Diffusion coefficient of a generalized exclusion process with up to 3 particles a site

Each site of an infinite chain holds 0 to 3 particles. Strings of adjacent sites change at these rates:
10 ⇌ 01: 4 both ways
11 ⇌ 02: 2 forward, 4 back
12 ⇌ 03: 6 forward, 3 back
20 ⇌ 11: 4 forward, 2 back
21 ⇌ 12: 1 both ways
22 ⇌ 13: 12 forward, 3 back
30 ⇌ 21: 3 forward, 6 back
31 ⇌ 22: 3 forward, 12 back
32 ⇌ 23: 1 both ways
In equilibrium the sites are independent, and 0, 1, 2, 3 have probabilities 2/7, 2/7, 1/7, 2/7. Particles are conserved, so there is no gap: if nothing else is conserved, hydrodynamics predicts that a wave of small wave number k relaxes at the rate Dk². Bound the Green–Kubo coefficient D.

Bounds are rounded outwards (lower ones down, upper ones up). Percentages come from the printed bounds, and the one after “at least” is rounded down.

The density is 10/7, and the particle number's variance per site is χ = 68/49. By the Varadhan–Spohn formula, Dχ is the infimum of ΣPc(d + δG)². The sum is over the forward moves, of probability P, rate c and particle displacement d, and δG is the change in any weighted count G of local patterns. G = 0 gives Dχ ≤ (4/49)(4) + (4/49)(2) + (2/49)(6) + (2/49)(4) + (2/49) + (1/49)(12) + (4/49)(3) + (4/49)(3) + (2/49) = 12/7, so D ≤ 21/17.

Upper bounds. Let N count a pattern, with * for any site. Scaling one count optimally removes b²/A, where b = ΣPc·d·δG and A = ΣPc·δG². For G = N(13) − N(31), the flux Pc splits by (d, δG) as (1, −2): 16/2401, (1, −1): 576/2401, (1, 0): 2140/2401, (1, 1): 1320/2401, (1, 2): 64/2401. The distinct gains from a pattern of up to 2 sites that contains no 0, alone or less its mirror image:
G | b | A | D ≤
N(12) | −48/343 | 1656/2401 | 1.215
N(13) | 60/343 | 36/49 | 1.206
N(23) | −20/343 | 828/2401 | 1.229
N(12) − N(21) | −96/343 | 2176/2401 | 1.174
N(13) − N(31) | 120/343 | 2216/2401 | 1.140
N(23) − N(32) | −40/343 | 1528/2401 | 1.220
Together, N(13) − N(31), N(12) − N(21) and N(23) − N(32) have A = [[2216,−968,−920], [−968,2176,952], [−920,952,1528]]/2401 and b = (120/343, −96/343, −40/343). The weights −A⁻¹b = (−0.350, 0.227, −0.169) remove b·A⁻¹b, and give D ≤ 1.116.

Lower bounds. Take other reversible rates a, of either sign, on the same moves, such that forward minus backward rates in a window equal h(window less its last site) − h(window less its first). Then ΣPa·δG = 0 for every G, and Cauchy–Schwarz gives Dχ ≥ (ΣPad)²/Σ(Pa²/c).
With each rule padded to 2 sites, take a = 5 for 10→01, 1 for 11→02, 14 for 12→03, 2 for 20→11, 11 for 21→12, 8 for 22→13, 7 for 30→21, 2 for 31→22, 5 for 32→23. Then h = 5[1] + 2[2] + 7[3], where brackets test a pattern. So Dχ ≥ (132/49)²/(1387/147), and D ≥ 0.5542.

Optimizing over all patterns, or all such rates, within a window:
sites | independent choices of a | D ≥ | D ≤ | seconds
2 | 3 | 0.5547 | 1.116 | 0.01
3 | 3 | 0.5547 | 1.095 | 0.07
4 | 24 | 1.003 | 1.091 | 1
5 | 78 | 1.024 | – | 1

So 1.024 ≤ D ≤ 1.091, a width of 6.1% of the upper bound. The uncorrelated estimate G = 0 is too high by at least 13%. With the same rates at other densities (a on 4 sites, G on 3):
density | bound from G = 0 | D ≥ | D ≤
186/1631 | 3.371 | 3.351 | 3.354
30/77 | 2.185 | 2.089 | 2.110
186/71 | 1.150 | 1.005 | 1.025
4554/1559 | 1.177 | 1.130 | 1.133